Freezing one spin at a time: a lower bound for a 10-site piece of the triangular lattice in the Hubbard model

The sites, with one orbital each, lie on a triangular grid:

 1   2   3
   4       5   6
     7   8   9
          10

The 14 nearest-neighbour bonds are 1–2–3, 5–6, 7–8–9–10, 1–4, 2–4, 3–5, 4–7, 5–8, 5–9, 6–9 and 8–10. The Hamiltonian is H = −t Σ hᵢⱼ + U Σ nᵢ↑nᵢ↓, where hᵢⱼ = Σσ (c†ᵢσ cⱼσ + h.c.) hops along a bond. Here t = 1 and U = 6, so energies are in units of t.

We bound E₀, the lowest energy of this finite lattice model with eight electrons, from below using only 10×10 matrices.

Bounds are rounded outwards (lower ones down, upper ones up), unless marked “about”. Gaps and percentages come from the printed numbers.

The one-electron levels are −3.127, −2.256, −1.194, −0.343, −0.295, 0.753, 1.295, 1.374, 1.599 and 2.194, so eight free electrons close a shell below a gap of 0.048. Minimizing the one-body part and the interaction separately gives about −13.84. From above, the best determinant found, which breaks spin symmetry with |n↑ − n↓| up to 0.88, gives −6.994 and a Lanczos vector of spin 0 over 44,100 determinants gives E₀ ≤ −8.636, a correlation energy of 1.642.

Every multiplet has a state with four electrons of each spin. Write H = H↑ + H↓, where H↑ has the up spins' one-body terms and half of the interaction. The down electrons don't move in H↑ (a Falicov–Kimball model), so its minimum is found by freezing them on four sites, raising those by 3, and filling the lowest four levels. H↓ has the same minimum. There are 210 patterns, in 110 symmetry classes, and all were bounded in interval arithmetic in <0.01 s. These are the lowest eight and the highest two. A bond is cut if just one of its ends holds a frozen electron.

frozen on | equivalent patterns | bonds cut | moving electrons there | energy ≥
{1, 3, 6, 9} | 2 | 8 | 0.36 | −4.8255
{1, 3, 6, 8} | 2 | 10 | 0.37 | −4.7774
{1, 5, 6, 10} | 2 | 8 | 0.35 | −4.7665
{4, 5, 6, 10} | 2 | 9 | 0.38 | −4.7325
{2, 5, 6, 10} | 2 | 9 | 0.39 | −4.7167
{5, 6, 8, 10} | 1 | 6 | 0.41 | −4.7039
{1, 3, 4, 6} | 2 | 7 | 0.38 | −4.6946
{2, 3, 6, 9} | 2 | 7 | 0.36 | −4.6872
{1, 2, 3, 4} | 2 | 2 | 0.23 | −3.8922
{3, 5, 6, 7} | 2 | 6 | 0.52 | −3.7080

With {1, 3, 6, 9} frozen, the filled levels are −2.446, −1.691, −0.584 and −0.104, and the next is 1.046. Before rounding, the filled levels add up to the table's first energy, so E₀ ≥ 2×(−4.8255) = −9.6510. That closes 80% of the distance from −13.84 to the upper bound and leaves 62% of the correlation energy.

Nothing yet makes the frozen and the moving electrons share one density, as the two spins do at Sᶻ = 0 in any multiplet. Adding Σ wᵢ(nᵢ↑ − nᵢ↓) to H↑ and subtracting it from H↓ leaves H unchanged, and keeps the halves mirror images. A moving electron now pays wᵢ and a frozen one −wᵢ. The table gives mean densities per spin and site for the pattern above, each rounded on its own, and tuned values of w, with w₁ = 0.

equivalent sites | frozen | moving | trial state | w
1 | 1 | 0.08 | 0.36 | 0
2, 4 | 0 | 0.54 | 0.36 | 0.1
3, 7 | 1/2 | 0.38 | 0.45 | 0.02
5, 8 | 0 | 0.57 | 0.41 | 0.08
6, 10 | 1/2 | 0.41 | 0.43 | −0.04
9 | 1 | 0.12 | 0.34 | 0.05

lowest patterns now | bonds cut | filled levels' sum ≥ | Σw over the pattern | energy ≥
{2, 3, 6, 9} | 7 | −4.5496 | 0.13 | −4.6796
{2, 3, 5, 8} | 7 | −4.3989 | 0.28 | −4.6789
{2, 3, 6, 8} | 9 | −4.5188 | 0.16 | −4.6788
{4, 5, 6, 10} | 9 | −4.5743 | 0.1 | −4.6743
{1, 3, 4, 5} | 7 | −4.4726 | 0.2 | −4.6726
{1, 3, 6, 9} | 8 | −4.6398 | 0.03 | −4.6698

So E₀ ≥ 2×(−4.6796) = −9.3592, and the gap shrinks by 29%, to 44% of the correlation energy. For other U and electron numbers N the same steps give:

U | N | a lowest pattern at w = 0 | bonds cut | E₀ ≥ | with tuned w | E₀ ≤ (determinant)
−4 | 8 | {3, 4, 6, 8} | 11 | −24.073 | −23.922 | −21.928
0.5 | 8 | {2, 4, 6, 10} | 8 | −13.220 | −13.188 | −13.055
2 | 8 | {1, 3, 6, 9} | 8 | −11.815 | −11.672 | −10.900
4 | 8 | {1, 3, 6, 9} | 8 | −10.523 | −10.263 | −8.569
8 | 8 | {1, 3, 6, 9} | 8 | −9.043 | −8.749 | −6.037
16 | 8 | {1, 3, 6, 9} | 8 | −7.815 | −7.553 | −4.552
6 | 2 | {1} | 2 | −6.238 | −5.752 | −5.491
6 | 4 | {3, 7} | 4 | −10.293 | −9.336 | −8.197
6 | 6 | {1, 6, 10} | 6 | −11.287 | −10.475 | −8.481
6 | 10 | {2, 4, 5, 8, 9} | 10 | −6.349 | −5.808 | −3.567
6 | 12 | {1, 2, 4, 5, 8, 9} | 8 | 2.150 | 3.290 | 5.511
6 | 14 | {2, 3, 5, 6, 8, 9, 10} | 3 | 14.685 | 15.011 | 16.849